A massless particle in a harmonic trap with a Gaussian dimple: local-energy bounds for a nonlocal operator

In the continuum in three dimensions (ħ = c = 1), H = |p| + V(r), where |p| = √(−∇²) and V = r²/2 − 5e^(−8r²). Bound the lowest level E for ℓ = 0, ℓ = 1 and ℓ = 3. Gaps are relative to the kinetic energy.

Bounds are rounded outwards (lower ones down, upper ones up). Gaps come from the printed numbers.

Dividing out r^ℓ turns each sector into the radial problem in D = 3 + 2ℓ dimensions. The kernel of |p| is negative off the diagonal, so Barta's inequality survives: E ≥ inf L, with L = V + (|p|ψ)/ψ, for any positive ψ. Take ψ = z^h Q(z), with z = a²/(a² + r²), h = (D + 1)/2 and a polynomial Q. Since z^h is the Poisson kernel, |p| acts on it by a derivative in a, and further derivatives give |p|z^(h+j) = z^h Tⱼ(z)/a, with T₀ = 2hz − 1 and Tⱼ₊₁ = Tⱼ + [Tⱼ/2 − (1 − z)(hTⱼ + zTⱼ′)]/(h + j). For each number of terms, a is chosen anew and linear programs choose Q, which is rounded to integers, and interval arithmetic proves each infimum. The tables show L at a few radii, the Ritz upper bound from the same functions, and the gap between the two bounds.

For ℓ = 0, D = 3, and the recursion starts with T₀ = −1 + 4z, T₁ = −1/4 − 2z + 6z², T₂ = −1/8 − z/2 − 3z² + 8z³ and T₃ = −5/64 − z/4 − 3z²/4 − 4z³ + 10z⁴.
- a = 0.6 and Q = 1 give L = V + (−5 + 20z)/3 ≥ 0, tightest at r = 0. This ψ has ⟨|p|⟩ = 5/2 and ⟨V⟩ ≈ −1.2642.
- a = 0.6 and Q = 3 + z give L = V + (−65 + 200z + 120z²)/(12Q) ≥ 0.15, tightest at r ≈ 1.3.
- a = 0.6 and Q = 8 − 14z + 11z² give L = V + (−235 + 2180z − 4680z² + 3520z³)/(24Q) ≥ 0.99, tightest at r ≈ 0.37 and 1.4.
- a = 0.6 and Q = 27 − 62z + 70z² − 21z³ give L = V + (−5955 + 64720z − 181200z² + 206080z³ − 67200z⁴)/(192Q) ≥ 1.095, tightest at r ≈ 0.45 and 1.3.
- a = 0.8 and Q = 24 + 300z − 1276z² + 2306z³ − 1980z⁴ + 716z⁵ give L ≥ 1.165, tightest at r ≈ 0, 0.35, 0.71 and 1.4.
terms | L(0.1) | L(0.3) | L(0.6) | L(1.2) | L(3) | lower | upper | gap | lower bound's time
1 | 0.21 | 1.28 | 1.57 | 0.39 | 3.09 | 0 | 1.236 | 52% | 4 ms
2 | 0.49 | 1.38 | 1.45 | 0.19 | 2.93 | 0.15 | 1.236 | 45% | 0.2 s
3 | 1.46 | 1.04 | 1.29 | 1.03 | 3.62 | 0.99 | 1.193 | 8.5% | 0.2 s
4 | 1.161 | 1.178 | 1.176 | 1.107 | 3.716 | 1.095 | 1.1929 | 4.1% | 0.3 s
6 | 1.174 | 1.168 | 1.173 | 1.184 | 3.226 | 1.165 | 1.1810 | 0.67% | 0.4 s
With up to eight terms Ritz reaches 1.1809, which leaves a gap of 0.67% of the kinetic energy, itself about 2.39.

For ℓ = 1, D = 5, and the recursion starts with T₀ = −1 + 6z, T₁ = −1/6 − 2z + 8z², T₂ = −1/16 − 3z/8 − 3z² + 10z³ and T₃ = −1/32 − 3z/20 − 3z²/5 − 4z³ + 12z⁴.
- a = 0.8 and Q = 1 give L = V + (−5 + 30z)/4 ≥ 1.2, tightest at r = 0. This ψ has ⟨|p|⟩ = 25/8 and ⟨V⟩ ≈ −0.21231.
- a = 0.8 and Q = 14 − 34z + 25z² give L = V + (−2375 + 34230z − 83280z² + 60000z³)/(192Q) ≥ 2.3, tightest at r ≈ 0.61 and 1.6.
- a = 1 and Q = 8 − z − 27z² + 26z³ give L = V + (−835 + 6747z + 6888z² − 44880z³ + 37440z⁴)/(120Q) ≥ 2.41, tightest at r ≈ 0.72 and 1.6.
- a = 1 and Q = 15 + 216z − 1069z² + 1977z³ − 1687z⁴ + 564z⁵ give L ≥ 2.537, tightest at r ≈ 0.45, 0.87 and 1.6.
- With two terms the search removed under 15% of the error, so no bound is listed.
terms | L(0.25) | L(0.6) | L(1.5) | L(3) | L(6) | lower | upper | gap | lower bound's time
1 | 2.58 | 3.45 | 1.54 | 3.75 | 16.88 | 1.2 | 2.913 | 87% | 5 ms
3 | 3.98 | 2.31 | 2.32 | 4.30 | 17.30 | 2.3 | 2.622 | 16% | 0.3 s
4 | 3.19 | 2.54 | 2.43 | 4.36 | 17.32 | 2.41 | 2.606 | 10% | 0.3 s
6 | 2.720 | 2.574 | 2.546 | 4.190 | 16.87 | 2.537 | 2.5871 | 2.6% | 0.6 s
With up to eight terms Ritz reaches 2.5868, which leaves a gap of 2.5% of the kinetic energy, itself about 1.96.

For ℓ = 3, D = 9, and the recursion starts with T₀ = −1 + 10z, T₁ = −1/10 − 2z + 12z², T₂ = −1/40 − z/4 − 3z² + 14z³ and T₃ = −1/112 − z/14 − 3z²/7 − 4z³ + 16z⁴.
- a = 1 and Q = 1 give L = V + (−1 + 10z) ≥ 2.9, tightest at r ≈ 1.9. This ψ has ⟨|p|⟩ = 9/2 and ⟨V⟩ ≈ 0.38864.
- a = 1.2 and Q = 17 − 43z + 30z² give L = V + (−269 + 4970z − 12120z² + 8400z³)/(24Q) ≥ 3.87, tightest at r ≈ 1.8.
- a = 1.2 and Q = 36 − 111z + 117z² − 38z³ give L = V + (−3848 + 77765z − 233340z² + 250600z³ − 85120z⁴)/(168Q) ≥ 3.89, tightest at r ≈ 1.0 and 1.7.
- a = 1.2 and Q = 2 + 355z − 1834z² + 3716z³ − 3466z⁴ + 1245z⁵ give L ≥ 3.947, tightest at r ≈ 1.9.
- With two terms the search removed under 15% of the error, so no bound is listed.
terms | L(0.3) | L(1) | L(2) | L(4) | L(10) | lower | upper | gap | lower bound's time
1 | 5.79 | 4.50 | 3.00 | 7.59 | 49.10 | 2.9 | 4.889 | 74% | 5 ms
3 | 6.68 | 3.91 | 3.91 | 8.19 | 49.49 | 3.87 | 4.044 | 6.5% | 0.3 s
4 | 5.77 | 3.90 | 3.95 | 8.24 | 49.52 | 3.89 | 4.037 | 5.5% | 0.3 s
6 | 8.760 | 4.000 | 3.956 | 7.670 | 47.75 | 3.947 | 4.0082 | 2.3% | 1.3 s
With up to eight terms Ritz reaches 4.0074, which leaves a gap of 2.3% of the kinetic energy, itself about 2.68.

The step from ℓ = 0 to ℓ = 1 is between 1.356 and 1.422.